Six spin-polarized electrons on Haldane's sphere at 2l = 11 with Coulomb repulsion in the n = 1 level

N = 6 spin-polarized electrons share the 12 orbitals of one Landau level on a sphere, a finite shell with l = 11/2. That is the value 2l = (5/2) N − 4 of Jain's ν = 2/5 state. With n_m the number of pairs of angular momentum 2l − m (m odd), and Haldane's pseudopotentials V_m as coefficients,
H = 0.5303 n₁ + 0.4324 n₃ + 0.3348 n₅ + 0.296 n₇ + 0.2775 n₉ + 0.2706 n₁₁.
These are the rounded values for 1/r (in units of e²/εℓ) in the n = 1 Landau level, with r the chord in magnetic lengths ℓ and radius √(9/2). There is no neutralizing background. Bound the ground-state energy E.

Bounds are rounded outwards (lower ones down, upper ones up), and the certificate's constant down. Gaps come from the printed numbers.

The 6 numbers n_m ≥ 0 sum to 15. Spread evenly over the pair states they give 6.173, the mean energy of all 924 states. The occupations 100001111100 of the L_z orbitals give E ≤ 5.941. An unrestricted determinant (0.1 s) gives E ≤ 5.928. The best vector in 58 occupation states (20 ms) gives E ≤ 5.829. Gaps to the best upper bound are given as shares of the 0.344 gained below that mean.

Minimizing ⟨H⟩ over mean n_m, under conditions that every state obeys, bounds E from below. The rank-k density multipole has the square G_k = 6 + 2 Σ R_k(m) n_m ≥ 0, where the 6j symbol in R_k(m) = 12(−1)^m{11/2 11/2 11−m; 11/2 11/2 k} makes it a polynomial in x = (11 − m)(12 − m)/71.5 − 1: R₁ = x, R₂ = (429 x² + 6 x − 143)/280.
With G₁ alone, the minimum 5.677 has n₁ = 57/17 and n₅ = 198/17, where R₁ ≈ 0.538, −0.413 and G₁ = 0. Dually, with rounded multipliers, every V_m ≥ 0.4195 + 0.2056 R₁, and Σ R_k n_m ≥ −3, so E ≥ 15·0.4195 − 3·0.2056 ≥ 5.675.
With G₁ and G₂ alone, the minimum 5.685 has n₁ = 117/34, n₅ ≈ 11.42 and n₁₁ = 1/7, where R₂ ≈ −0.055, −0.259, 1.000 and G₁ = G₂ = 0. Dually, again with rounded multipliers, every V_m ≥ 0.4265 + 0.1968 R₁ + 0.0408 R₂, so E ≥ 15·0.4265 − 3·0.2376 ≥ 5.684.
With G₁, …, G₅ alone, the minimum 5.735 has n₁ ≈ 2.96, n₃ ≈ 1.97, n₅ ≈ 8.60 and n₇ ≈ 1.47, where R₅ ≈ −0.333, 0.168, −0.340, 0.390 and G₁ = G₂ = G₅ = 0.
With G₁, …, G₁₀ alone, the minimum 5.759 has n₁ ≈ 3.93, n₃ ≈ 0.787, n₅ ≈ 7.75, n₇ ≈ 2.05 and n₉ ≈ 0.484, where R₉ ≈ −0.003, −0.083, −0.388, −0.055, 0.403 and G₁ = G₄ = G₅ = G₉ = 0.
Each row gives the bound, and the multipole that its minimum violates most, both from unrounded n_m.
conditions | E ≥ | gap | worst multipole | time
G_k, k ≤ 1 | 5.677 | 44% | G₅ = −4.1 | <1 ms
G_k, k ≤ 2 | 5.685 | 42% | G₅ = −4.3 | <1 ms
G_k, k ≤ 3 | 5.685 | 42% | G₅ = −4.3 | <1 ms
G_k, k ≤ 4 | 5.685 | 42% | G₅ = −4.3 | <1 ms
G_k, k ≤ 5 | 5.735 | 27% | G₉ = −1.2 | <1 ms
G_k, k ≤ 6 | 5.735 | 27% | G₉ = −1.2 | <1 ms
G_k, k ≤ 8 | 5.735 | 27% | G₉ = −1.2 | 1 ms
G_k, k ≤ 10 | 5.759 | 20% | all ≥ 0 | 1 ms
Onsager's choice, subtracting the potential's own multipole expansion, gives 5.094 (gap 214%).

A rounded certificate for the full linear program subtracts
0.0945 G₁ + 0.0012 G₄ + 0.0039 G₅ + 0.0217 G₉
from H, leaving the constant −0.72780 and pair energies ≥ 0.43239. So E ≥ 15·0.43239 − 0.72780 ≥ 5.758. The best trial state's excess of 0.071 over that sits, by unrounded values, in G₉ (88%), G₅ (7%) and G₄ (4%), with the other 1% in smaller terms. The unrounded certificate, which isn't printed, proves the stronger 5.759.

For cubic O, O†O + OO† has no three-body part, so it constrains the n_m too. Its positivity for O = a†a†a† (T1: 12 blocks up to 2×2, 20 ms) gives 5.809 (gap 5.8%). Adding O = a†a†a (T2: 16 blocks up to 6×6, 60 ms) gives 5.810 (gap 5.5%). In all, 5.810 ≤ E ≤ 5.829, with the lower bound from the run with T2, whose own certificate isn't printed.

The mean n_m at each optimum, and the structure factor from all the unrounded n_m (uncertified):
m | x | spread evenly | linear program | + T1, T2 | best trial
1 | 0.54 | 4.77 | 3.93 | 3.83 | 4.19
3 | 0.01 | 3.86 | 0.79 | 1.97 | 1.68
5 | −0.41 | 2.95 | 7.75 | 5.99 | 5.55
7 | −0.72 | 2.05 | 2.05 | 1.71 | 1.56
9 | −0.92 | 1.14 | 0.48 | 1.49 | 2.02
11 | −1.00 | 0.23 | 0 | 0.01 | 0
G_k/6 for k = 1, …, 11, linear program: 0, 0.43, 1.64, 0, 0, 1.25, 1.34, 0.39, 0, 0.23, 0.71.
+ T1, T2: 0.00, 0.61, 1.16, 0.36, 0.23, 0.93, 1.22, 0.25, 0.33, 0.36, 0.54.
Best trial: 0.00, 0.81, 0.95, 0.35, 0.21, 0.85, 1.31, 0.20, 0.48, 0.40, 0.45.

Adding ⟨H⟩ ≤ 5.829 and extremizing each quantity proves that every ground state has 3.27 ≤ ⟨n₁⟩ ≤ 4.21, 1.66 ≤ ⟨n₃⟩ ≤ 3.43, 3.26 ≤ ⟨G₇⟩ ≤ 7.88 and G₁ ≤ 0.253. As L(L + 1) = 35.75 G₁, its angular momentum is L ≤ 2, out of a possible 18.